A ring of 9 squares around 1/10 of a flux quantum

A B C ·
D ○ E ·
F G H I

A flux f = 1/10 threads the hole ○, and the lettered unit squares are field-free, with Neumann walls. Bound the lowest eigenvalue λ₁ of the continuum magnetic Laplacian.

Bounds, including those on the difference between two levels, are rounded outwards (lower ones down, upper ones up). Gaps and that difference come from the printed bounds.

For an upper bound, let ψ have constant modulus, and let its phase change only across the strips from the hole to the outside: B, D, E and G of length 1. They add like resistors, to Σ1/length = 4, so λ₁ ≤ (π/5)²/(9×4) ≤ 0.0110.

From below, split ψ into its means on the squares and a remainder, which costs at least π². That gives 1/λ₁ ≤ 1/a + 1/π², where a is the lowest level of the squares' graph Laplacian, with the phase π/5 on FG. Less 0.00547, that matrix has these Gaussian pivots:

square | neighbours | diagonal | pivot
A | B D | 1.99453 | 1.995
B | A C | 1.99453 | 1.493
C | B E | 1.99453 | 1.325
D | A F | 1.99453 | 1.240
E | C H | 1.99453 | 1.188
F | D G | 1.99453 | 1.153
G | F H | 1.99453 | 1.127
H | E G I | 2.99453 | 1.006
I | H | 0.99453 | 4.1×10⁻⁵

All 9 are positive, so a > 0.00547 and λ₁ ≥ 0.00546. On Crouzeix–Raviart triangles of diameter h:

h | edges | Liu's bound | linear Ritz | gap/Ritz | time
1 | 63 | 0.00625 | 0.00826 | 24% | 9 ms
1/2 | 234 | 0.00670 | 0.00752 | 11% | 40 ms
1/4 | 900 | 0.00692 | 0.00725 | 4.6% | 30 ms
1/8 | 3528 | 0.00701 | 0.00714 | 1.8% | 90 ms

Given Liu's bound on a higher level, Lehmann–Goerisch with quartic elements encloses two.

f | graph bound | given | λ₁ | λ₂ | strips' bound
1/16 | 0.00213 | λ₃ ≥ 0.752 | 0.002765 to 0.002766 | 0.4987 to 0.4988 | π²/2304 ≤ 0.00429
1/10 | 0.00546 | λ₃ ≥ 0.769 | 0.007072 to 0.007073 | 0.4787 to 0.4789 | π²/900 ≤ 0.0110
1/8 | 0.00853 | λ₃ ≥ 0.782 | 0.01103 to 0.01104 | 0.4624 to 0.4626 | π²/576 ≤ 0.0172
1/4 | 0.0337 | λ₃ ≥ 0.85 | 0.04374 to 0.04376 | 0.3654 to 0.3656 | π²/144 ≤ 0.0686
3/8 | 0.0743 | λ₃ ≥ 0.899 | 0.09640 to 0.09642 | 0.2666 to 0.2668 | π²/64 ≤ 0.155
7/16 | 0.0987 | λ₃ ≥ 0.911 | 0.1279 to 0.1280 | 0.2230 to 0.2231 | 49π²/2304 ≤ 0.210
1/2 | 0.115 | λ₃ ≥ 0.915 | 0.1495 to 0.1496 | 0.1973 to 0.1974 | π²/36 ≤ 0.275

At f = 1/2 they avoid crossing by 0.0477 to 0.0479, and the lower quartic state has these probabilities, in percent and uncertified:

 0.2  3.5 10.1    ·
 1.8    ○ 16.1    ·
 7.2 13.6 20.8 26.7